He⁺ in a spherical cavity with a harmonic potential and a Robin wall: local-energy bounds

In atomic units, H = −½∇² − 2/r + 0.005r² acts in the 3D continuum region r < 4, with ∂ψ/∂r = −½ψ at r = 4. Bound E, the second level with ℓ = 1, from both sides. Levels are counted within that sector.

Bounds are rounded outwards (lower ones down, upper ones up). Gaps come from the printed numbers.

Put r = 4x and write the radial function as r f(x). On 0 < x < 1,
  Hf = [−25x f″ − 100f′ − (400 − 64x³)f]/(800x).
The boundary condition is f′(1) = −3f(1). Any such f with one simple node and a bounded local energy e = Hf/f is the second eigenfunction of H − e, with eigenvalue 0, so E lies between the extremes of e. The node is put at x = 10/17. For e to stay finite, f needs f′(0) = −4f(0) (the cusp) and f″(10/17) = −(34/5)f′(10/17).

The simplest choice is f = 282400 − 1129600x + 1642754x² − 1076729x³ + 273972x⁴ = (10 − 17x)(28240 − 64952x + 53857x² − 16116x³). Then e = (2057575 − 5130800x + 4126880x² − 2078464x³ + 1723424x⁴ − 515712x⁵)/(11296000 − 25980800x + 21542800x² − 6446400x³), which is least near x = 0.76 and greatest at x = 1, so 0.063 ≤ E ≤ 0.445.

Degree 5 allows:
  f = (10 − 17x)(4240 − 9752x + 8482x² − 3282x³ + 459x⁴) = 42400 − 169600x + 250604x² − 177014x³ + 60384x⁴ − 7803x⁵,
  f′ = −169600 + 501208x − 531042x² + 241536x³ − 39015x⁴,
  f″ = 501208 − 1062084x + 724608x² − 156060x³,
  800x·Hf = 5189000x − 20585300x² + 31250400x³ − 27205000x⁴ + 19159856x⁵ − 11328896x⁶ + 3864576x⁷ − 499392x⁸,
  e = (129725 − 294100x + 281290x² − 201932x³ + 135712x⁴ − 52512x⁵ + 7344x⁶)/(848000 − 1950400x + 1696400x² − 656400x³ + 91800x⁴).
Expand both polynomials in x^j(1 − x)^(6 − j):
j | numerator | denominator | ratio
0 | 129725 | 848000 | 0.1530
1 | 484250 | 3137600 | 0.1543
2 | 756665 | 4664400 | 0.1622
3 | 576728 | 3585200 | 0.1609
4 | 222531 | 1517000 | 0.1467
5 | 46126 | 336000 | 0.1373
6 | 5527 | 29400 | 0.1880
The denominators are positive, so f has no other zero and e is a weighted mean of the ratios. Rows 5 and 6, rounded outwards, prove 0.1372 ≤ E ≤ 0.1880. Subdivision sharpens that to 0.1520 ≤ E ≤ 0.1880, with e least near x = 0.80.

Degree 6 does better:
  f = (10 − 17x)(2840 − 6532x + 5687x² − 2197x³ + 283x⁴ + 17x⁵) = 28400 − 113600x + 167914x² − 118649x³ + 40179x⁴ − 4641x⁵ − 289x⁶,
  f′ = −113600 + 335828x − 355947x² + 160716x³ − 23205x⁴ − 1734x⁵,
  f″ = 335828 − 711894x + 482148x² − 92820x³ − 8670x⁴,
  800x·Hf = 3461500x − 13773550x² + 21151900x³ − 18701000x⁴ + 12993046x⁵ − 7477936x⁶ + 2571456x⁷ − 297024x⁸ − 18496x⁹,
  e = (173075 − 394450x + 387030x² − 277099x³ + 178584x⁴ − 70304x⁵ + 9056x⁶ + 544x⁷)/(1136000 − 2612800x + 2274800x² − 878800x³ + 113200x⁴ + 6800x⁵).
Expand both polynomials in x^j(1 − x)^(7 − j):
j | numerator | denominator | ratio
0 | 173075 | 1136000 | 0.1524
1 | 817075 | 5339200 | 0.1530
2 | 1654905 | 10454000 | 0.1583
3 | 1798926 | 11063200 | 0.1626
4 | 1109113 | 6850000 | 0.1619
5 | 390979 | 2485600 | 0.1573
6 | 75779 | 487200 | 0.1555
7 | 6436 | 39200 | 0.1642
Rows 0 and 7, rounded outwards, prove 0.1523 ≤ E ≤ 0.1642.

The next level in the sector is Δ ≈ 1.34 higher. Polynomials that share a numerical solution's node, near x = 0.5877, are fitted to flatten e about its energy. Checked exactly, they give:
degree | lower | upper | gap/Δ | seconds
6 | 0.15794 | 0.15859 | 4.9e-4 | 0.01
8 | 0.158200 | 0.158296 | 7.2e-5 | 0.02
10 | 0.15825045 | 0.15825107 | 4.6e-7 | 0.04

At E ≈ 0.15825 the eigenfunction's series begins 1 − 4x + 5.89x² − 4.11x³ + 1.38x⁴ − 0.286x⁵, and f/28400 begins 1 − 4x + 5.91x² − 4.18x³ + 1.41x⁴ − 0.163x⁵. The printed f of degree 6 has ⟨r⟩ ≈ 2.495, against 2.496 for the eigenfunction (both uncertified). Its bounds are 0.0089 Δ apart, while its mean energy is only 2.3e-7 Δ below E (from unrounded values). With the node held at 10/17, the fit of degree 10 gives only 0.1558 ≤ E ≤ 0.1604, a gap of 0.0034 Δ.

Local-energy bounds on the lowest level at four values of ℓ:
ℓ | lower | upper
0 | −1.9964 | −1.9963
1 | −0.4892 | −0.4891
2 | −0.0791 | −0.0790
3 | 0.2963 | 0.2964
So E lies above the lowest levels of ℓ = 0, 1 and 2, and below every level of ℓ = 3.